A one-dimensional cluster ABC with contact forces

The real line holds one particle A of mass 9, one particle B of mass 3 and one particle C of mass 1. H = Σpᵢ²/2mᵢ + Σgᵢⱼδ(xᵢ − xⱼ) over three pairs (ħ = 1), where g(AB) = −2, g(AC) = −3 and g(BC) = 1. Is ABC stable, and where is the bottom E of its spectrum?

Decimal bounds, including those on the margin of stability, are rounded outwards (lower ones down, upper ones up). Percentages come from the printed bounds.

A pair of reduced mass μ has the cusp exp(−κ|x|), with κ = −μg: κ(AB) = 2 × 9/4 = 9/2, κ(AC) = 3 × 9/10 = 27/10 and κ(BC) = −1 × 3/4 = −3/4. So AB is bound at −½ × 9/2 × 2 = −9/2 and AC is bound at −½ × 27/10 × 3 = −81/20.

Hall–Post: the internal kinetic energy is the sum of the pairs' relative ones with weights (mᵢ + mⱼ)/13, and each weight divides that pair's energy. Dropping the BC repulsion leaves E ≥ −(9/2)/(12/13) − (81/20)/(10/13) = −507/50 = −10.1400.

Barta: E is at least the least Hψ/ψ of any positive ψ. The product ψ of the three cusps cancels every δ, and decays in each gap at the rate a = Σκ of the pairs spanning it. With vᵢ = −∂ᵢ ln ψ/mᵢ, the three orderings up to reflection have
ordering | a | v | Hψ/ψ = −Σ½mv² | probability
ABC | 36/5, 39/20 | −4/5, 7/4, 39/20 | −72/25 − 147/32 − 1521/800 = −75/8 | 25/86
ACB | 36/5, 15/4 | −4/5, 69/20, 5/4 | −72/25 − 4761/800 − 75/32 = −447/40 | 13/86
BAC | 15/4, 39/20 | −5/4, 1/5, 39/20 | −75/32 − 9/50 − 1521/800 = −177/40 | 24/43
The least value, in ACB, proves E ≥ −447/40 = −11.1750. The probabilities go as 1/Πa, and averaging gives E ≤ −11841/1720 ≤ −6.8843.

The v need not be a gradient. Squaring ∂ᵢ + mᵢvᵢ proves E ≥ −max Σ½mv² whenever the separation speeds of two neighbours, before and after their exchange, add up to at least −2g: 4 for AB, 6 for AC and −2 for BC. The optimum rounds to this, with v reversed and negated in mirror images.
ordering | v | Σ½mv²
ABC | −0.7, 1.55, 1.67 | 7.2032
ACB | −0.62, 2.97, 0.85 | 7.224
BAC | −1.53, 0.22, 2.63 | 7.1876
In BAC, for instance, BA has 1.75 + 2.25 = 4 with ABC and AC has 2.41 + 3.59 = 6 with BCA. Hence E ≥ −7.224.

For an upper bound, let the rate in a gap depend freely on the two groups that it separates: a = 6.8 for A–BC, 4 for B–AC and 2.2 for C–AB.
ordering | probability | v | Σ½mv² | contacts Σga
ABC | 0.3077 | −34/45, 23/15, 2.2 | 8.516 | −13.6 + 2.2 = −11.4
ACB | 0.1692 | −34/45, 2.8, 4/3 | 9.156 | −20.4 + 4 = −16.4
BAC | 0.5231 | −4/3, 0.2, 2.2 | 5.267 | −8 − 6.6 = −14.6
The unrounded entries give E ≤ −6.9955, and sums of 3, 8 and 24 such functions give −7.0209, −7.0579 and −7.0636 (0.64 s).

Against E ≤ −7.0636, relative gaps are 44% for Hall–Post, 58% for Barta and 1.9% for the unrounded v, whose bound is −7.2006 (7 ms). Dropping the BC repulsion lowers that to −8.604. Uncertified, the optimum's multipliers (and the trial state) give probability 0.454 (0.497) to BAC, 0.330 (0.323) to ABC and 0.216 (0.180) to ACB, while ⟨δ⟩ is 4.17 (4.20) for AB, 2.39 (2.34) for AC and 1.10 (1.30) for BC.

Thresholds are −9/2 for C + AB, −81/20 for B + AC and 0 for A + BC. So ABC is stable, by at least 2.5636 and at most 2.7006, against C + AB.